Quantum Max Cut on a ring of 4 diamonds

On 12 qubits, hᵢⱼ = (1 − SWAPᵢⱼ)/2 projects on a singlet. Bound the top eigenvalue λ of Σ hᵢⱼ over the 20 edges 1–2, 1–3, 1–11, 1–12, 2–3, 2–4, 3–4, 4–5, 4–6, 5–6, 5–7, 6–7, 7–8, 7–9, 8–9, 8–10, 9–10, 10–11, 10–12, 11–12.

Bounds are rounded outwards (lower ones down, upper ones up). Percentages come from the printed bounds, and the share of λ that the matching achieves is rounded down.

Any state's score bounds λ from below. A maximum cut, {1,4,7,10} | {2,3,5,6,8,9,11,12}, misses 2–3, 5–6, 8–9, 11–12, and scores 16/2 as a product state. Singlets on the matching 1–12, 2–3, 4–6, 5–7, 8–9, 10–11 leave 1/4 on the other edges, and score 6 + 14/4 = 9.5.

From above, a star of d edges has Σh ≤ (d+1)/2, so the positive parts of 2⟨h⟩ − 1 form a fractional matching. Its dual, yᵢ + yⱼ ≥ 1 with y = 1/2 on every vertex, gives λ ≤ (20 + 6)/2 = 13.

Squares of Hermitian operators are nonnegative, and expand by h² = h and {hᵢⱼ, hᵢₖ} = (hᵢⱼ + hᵢₖ − hⱼₖ)/2. Images are under the 128 symmetries generated by (11 12), (5 6), (8 9), (2 3), (2 11)(3 12)(4 10)(5 8)(6 9) and (1 4)(5 11)(6 12)(7 10).
  (7 − 3(h₁,₂ + h₁,₃ + h₁,₁₁ + h₁,₁₂))² = 49 − 19.5(h₁,₂ + h₁,₃ + h₁,₁₁ + h₁,₁₂) − 4.5(h₂,₃ + h₂,₁₁ + h₂,₁₂ + h₃,₁₁ + h₃,₁₂ + h₁₁,₁₂), weight 4, 4 images
  (3 − 2(h₁,₂ + h₁,₃ + h₂,₃))² = 9 − 6(h₁,₂ + h₁,₃ + h₂,₃), weight 7, 8 images
The weighted sum is ≥ 0, with constant 4×4×49 + 8×7×9 = 1288. Dropping non-edges, each coefficient of −h should reach 120:
  16 edges like 1–2: 4×19.5 + 7×6 = 120
  2–3, 5–6, 8–9, 11–12: 2×4×4.5 + 2×7×6 = 120
So λ ≤ 1288/120 < 10.7334.

Diagonalization certifies 9.99999 ≤ λ ≤ 10.00001. Measured from the lower end, the stars are 30% off and these squares 7.3%. At level k of a hierarchy, a semidefinite program finds the best sum of squares of degree-k polynomials in Paulis or swaps:
  Pauli level 1 (7 moments): λ ≤ 14.0001, 40% off
  swap level 1 (70 moments): λ ≤ 10.2664, 2.7% off
  Pauli level 2 (70 moments, 0.1 s): λ ≤ 10.0792, 0.79% off
  swap level 1 plus products of two edges (208 moments, 0.3 s): λ ≤ 10.00002, <0.001% off

Uncertified ⟨h⟩ at swap level 1 (in brackets, one of several top eigenstates, symmetrized), for one edge of each symmetry class: 0.56 (0.50) on 1–2, 0.34 (0.50) on 2–3.

Total spin 6 scores 0. For each lower total spin S, the top eigenvalue, and its bound from swap level 1 with ⟨hS²⟩ = S(S+1)⟨h⟩ imposed:
  S = 5, irrep [11,1], dimension 12 − 1 = 11: 3; bound 3.073
  S = 4, irrep [10,2], dimension 66 − 12 = 54: 5.762; bound 5.967
  S = 3, irrep [9,3], dimension 220 − 66 = 154: 8.044; bound 8.319
  S = 2, irrep [8,4], dimension 495 − 220 = 275: 9.824; bound 9.911
  S = 1, irrep [7,5], dimension 792 − 495 = 297: 9.819; bound 10.254
  S = 0, irrep [6,6], dimension 924 − 792 = 132: 10.000; bound 10.079
Only S = 0 and 1 have bounds reaching λ.

By the printed squares alone, the matching achieves 9.5/10.7334 ≥ 88.5% of λ.